Closed-form bounds for a C₁₄H₁₂ hydrocarbon with two hexagons in the Hubbard model

The molecule is C₁₄H₁₂, with the SMILES C=Cc1cccc(-c2ccccc2)c1. Its 14 carbons, numbered in that order, have one π orbital each, and the 15 bonds are 1–2–…–13, 3–14, 7–14 and 8–13. The Hamiltonian is H = −t Σ hᵢⱼ + U Σ nᵢ↑nᵢ↓, where hᵢⱼ = Σσ (c†ᵢσ cⱼσ + h.c.) hops along a bond. Here t = 1 and U = 12, so energies are in units of t.

We bracket E₀, the lowest energy of this finite lattice model with 14 π electrons, from the bond graph and its spectrum. Working figures are rounded, while bounds come from interval arithmetic.

Bounds are rounded outwards (lower ones down, upper ones up), and working figures to the nearest. Gaps and percentages come from the printed bounds.

The graph is bipartite, with the seven atoms 1, 3, 5, 7, 9, 11 and 13 on one sublattice and seven on the other, so by Lieb's theorem the ground state has spin 0. Its adjacency matrix A has no zero eigenvalues, and the eigenvalues are ±x, where y = x² solves y⁷ − 15y⁶ + 86y⁵ − 242y⁴ + 360y³ − 283y² + 109y − 16 = 0. So x = 2.31428, 1.98640, 1.50169, 1.21511, 1, 0.75004 and 0.63576. Dropping the repulsion gives E₀ ≥ −2Σx ≥ −18.807.

Langer and Mattis's bound splits H − 42 by spin, into two copies of Tσ + 3Σsᵢ(nᵢσ − ½), where Tσ is one spin's hopping and sᵢ = 2nᵢ,−σ − 1 = ±1 is conserved. With s the diagonal matrix of those signs, each is at least −½tr√(A² + 9 − 3(As + sA)). Changing sign on one sublattice reverses only the last term, so by concavity it can be dropped:
E₀ ≥ 42 − tr√(A² + 9) ≈ 42 − 2(3.7889 + 3.5980 + 3.3549 + 3.2367 + 3.1623 + 3.0923 + 3.0666) = −4.5994, and the certified bound is E₀ ≥ −4.600.

Counting closed walks avoids the eigenvalues. From tr A² = 30, Jensen's inequality gives E₀ ≥ 42 − 14√(15/7 + 9) ≥ −4.734. The graph has 15 bonds, 19 two-bond paths, 24 three-bond paths, three three-armed stars and two 6-cycles, so tr A⁴ = 2×15 + 4×19 = 106 and tr A⁶ = 2×15 + 12×19 + 6×24 + 12×3 + 12×2 = 462. The Gauss rule with these moments of y = x² has nodes at the roots of 73y² − 411y + 328, 0.963 and 4.667, with weights 9.540 and 4.460. It can only overestimate √(y + 9), whose fourth derivative is negative, so E₀ ≥ −4.601, which recovers 99% of the 0.134 that Jensen lost.

For upper bounds, let the two spins fill the negative levels of −A with opposite staggered potentials ±Δ. At Δ = 5.8, with ω = √(x² + Δ²), each eigenvalue ±x contributes −x²/ω to the hopping energy and Δ/ω to the total staggered moment.

x | eigenvalues | ω | x²/ω | Δ/ω
2.31428 | 2 | 6.24467 | 0.85767 | 0.92879
1.98640 | 2 | 6.13072 | 0.64361 | 0.94606
1.50169 | 2 | 5.99125 | 0.37639 | 0.96808
1.21511 | 2 | 5.92592 | 0.24916 | 0.97875
1.00000 | 2 | 5.88558 | 0.16991 | 0.98546
0.75004 | 2 | 5.84830 | 0.09619 | 0.99174
0.63576 | 2 | 5.83474 | 0.06927 | 0.99405

The hopping energy is −4.92440, and the moment per atom is m = 0.970419. Each atom's double occupancy is (1 − mᵢ²)/4, and uneven moments only lower the total, so this spin-density wave's repulsion is at most 42(1 − m²) ≈ 2.44805, and E₀ ≤ −2.476.

A product of singlets puts the six-electron ground state on the hexagons {3, 4, 5, 6, 7, 14} and {8, 9, 10, 11, 12, 13} (at most −1.3998 each) and the two-electron one on 1–2 (6 − √40 = −0.3246). The other two bonds average to zero, so E₀ ≤ −3.124.

With the product of singlets, −4.600 ≤ E₀ ≤ −3.124, a gap of 47% of that state's binding energy from separate atoms. Redoing the closed-form constructions at other U, with Δ retuned (to 0, the free determinant, for U ≤ 2), gives:

U | E₀ ≥ | ≤ spin-density wave | ≤ product of singlets | gap to the best of these
0.5 | −17.155 | −17.056 | −16.315 | 0.58%
1 | −15.695 | −15.306 | −14.763 | 2.5%
2 | −13.283 | −11.806 | −12.054 | 10%
4 | −9.945 | −6.943 | −8.165 | 22%
8 | −6.379 | −3.671 | −4.568 | 40%
16 | −3.567 | −1.864 | −2.366 | 51%